Cutting an 11-site piece of the triangular lattice into fragments: lower bounds in the attractive Hubbard model

The sites, with one orbital each, lie on a triangular grid:

 1   2   3   4   5   6
   7       8   9
        10  11

The 16 nearest-neighbour bonds are 1–2–3–4–5–6, 8–9, 10–11, 1–7, 2–7, 3–8, 4–8, 4–9, 5–9, 8–10, 8–11 and 9–11. The Hamiltonian is H = −t Σ hᵢⱼ + U Σ nᵢ↑nᵢ↓, where hᵢⱼ = Σσ (c†ᵢσ cⱼσ + h.c.) hops along a bond. Here t = 1 and U = −4, so energies are in units of t.

We bound E₀, the lowest energy of this finite lattice model with nine electrons, using interacting pieces of at most six sites.

Bounds are rounded outwards (lower ones down, upper ones up). Gaps and percentages come from the printed numbers.

From above, the best determinant found gives −23.992 and a Lanczos vector of spin 1/2 over 152,460 determinants gives E₀ ≤ −25.640, with a hopping energy of −13.8. For a lower bound, put xᵢ = nᵢ − 1 and qᵢ = xᵢ²/2. Since Σxᵢ = −2, the on-site terms equal −4Σqᵢ + 4, and any multiple μ(Σxᵢ + 2) can be subtracted. If H is cut into pieces, E₀ is at least the sum of their lowest eigenvalues, each taken over all electron numbers N and spins S (Anderson's bound).

Start with the bonds. Each term is shared equally among those of the 16 pieces that contain it. Here μ = −1.2, which leaves a constant of 6.4. Like pieces share a row.

piece | how many | N, S | energy ≥
−h₁₂ − 2q₁ − (4/3)q₂ + 0.6x₁ + 0.4x₂ | 3 | 2, 0 | −3.021
−h₁₇ − 2(q₁ + q₇) + 0.6(x₁ + x₇) | 1 | 2, 0 | −3.237
−h₂₃ − (4/3)(q₂ + q₃) + 0.4(x₂ + x₃) | 1 | 2, 0 | −2.775
−h₃₄ − (4/3)q₃ − q₄ + 0.4x₃ + 0.3x₄ | 4 | 2, 0 | −2.671
−h₃₈ − (4/3)q₃ − 0.8q₈ + 0.4x₃ + 0.24x₈ | 2 | 2, 0 | −2.614
−h₄₈ − q₄ − 0.8q₈ + 0.3x₄ + 0.24x₈ | 2 | 2, 0 | −2.502
−h₄₉ − (q₄ + q₉) + 0.3(x₄ + x₉) | 1 | 2, 0 | −2.562
−h₅₆ − (4/3)q₅ − 4q₆ + 0.4x₅ + 1.2x₆ | 1 | 0, 0 | −4.267
−h₈,₁₀ − 0.8q₈ − 2q₁₀ + 0.24x₈ + 0.6x₁₀ | 1 | 2, 0 | −2.878

So E₀ ≥ 6.4 − 3×3.021 − 3.237 − 2.775 − 4×2.671 − 2×2.614 − 2×2.502 − 2.562 − 4.267 − 2.878 = −39.298. The pieces' ground states disagree: ⟨q₅⟩ is 0.321 in {4, 5} but 0.500 in {5, 6} (the symmetry-averaged trial state has 0.348). Moving a little of a term to the piece where it contributes the higher energy raises the sum.

The next table tunes the shares, then adds a free-electron piece that spans the whole graph (its minimum is −Σ|one-electron levels|), and then lets overlapping pieces trade terms Sᵢ·Sⱼ, xᵢxⱼ and longer hops that cancel in the sum. Each entry has its own tuned μ. A piece that lies inside a larger one is dropped.

pieces | how many | sites in each | equal | tuned | free piece | trades | gap/hopping energy | seconds
bonds | 16 | 2 | −39.28 | −38.36 | −31.43 | −31.43 | 42% | 2.0
stars (a site and its neighbours) | 6 | 4–6 | −28.51 | −27.13 | −27.13 | −27.04 | 10% | 5.1
connected triples | 25 | 3 | −33.03 | −31.10 | −29.58 | −29.16 | 26% | 5.5
connected sets of four | 38 | 4 | −31.97 | −28.03 | −27.93 | −27.64 | 14% | 25

For the stars, the three steps remove 48%, 0% and 3% of the equal shares' gap.

Here is a whole certificate on the stars, with the shares from the column “tuned” rounded. Here μ = −0.05, which leaves a constant of 4.1. A piece's slack is its mean in the trial state less its bound.

piece | copies | N, S | energy ≥ | slack
−(h₁₂ + h₁₇ + h₂₇) − 0.71h₂₃ − 4(q₁ + q₇) − 3.99q₂ + 0.14q₃ + 0.05(x₁ + x₇) + 0.02x₂ + 0.12x₃ | 1 | 4, 0 | −8.278 | 0.109
−0.29(h₂₃ + h₃₄) − 0.24h₃₈ − 0.03h₄₈ − 0.01q₂ − 2.6q₃ − 0.04q₄ + 0.01q₈ + 0.03x₂ − 0.09x₃ − 0.03x₄ − 0.02x₈ | 1 | 4, 0 | −1.836 | 0.221
−0.56h₃₄ − 0.15h₃₈ − 0.43h₄₅ − 0.26h₄₈ − 0.44h₄₉ − 0.18h₅₉ − 0.24h₈₉ − q₃ − 3.04q₄ − 0.22q₅ + 0.12q₈ − 1.17q₉ + 0.04x₄ + 0.03x₅ − 0.01x₈ | 1 | 6, 0 | −3.910 | 0.341
−0.15h₃₄ − 0.61h₃₈ − 0.65h₄₈ − 0.38h₄₉ − 0.63h₈₉ − (h₈,₁₀ + h₁₀,₁₁) − 0.99h₈,₁₁ − 0.85h₉,₁₁ − 0.54q₃ − 0.72q₄ − 4.15q₈ − 1.28q₉ − 4q₁₀ − 4.02q₁₁ + 0.02x₃ + 0.1x₄ + 0.07x₈ + 0.04x₉ + 0.05x₁₀ + 0.03x₁₁ | 1 | 6, 0 | −10.696 | 0.365
−0.5h₄₅ − 0.03h₄₉ − h₅₆ − 0.59h₅₉ + 0.06q₄ − 3.59q₅ − 4q₆ − 0.12q₉ − 0.03x₄ + 0.02x₅ + 0.05x₆ − 0.02x₉ | 1 | 3, 1/2 | −5.153 | 0.293
−0.07h₄₅ − 0.06h₄₈ − 0.15(h₄₉ + h₉,₁₁) − 0.23h₅₉ − 0.13h₈₉ − 0.01h₈,₁₁ − 0.26q₄ − 0.19q₅ + 0.02(q₈ + q₁₁) − 1.43q₉ − 0.03x₄ + 0.01x₈ + 0.03x₉ + 0.02x₁₁ | 1 | 4, 0 | −1.368 | 0.171

So E₀ ≥ 4.1 − 8.278 − 1.836 − 3.910 − 10.696 − 5.153 − 1.368 = −27.141. The slacks add up to 1.500, which is this certificate's gap up to rounding, and 24% of that lies in the piece on {3, 4, 8, 9, 10, 11}. The best entry in the table of all the cuts gives −27.04 ≤ E₀ ≤ −25.640.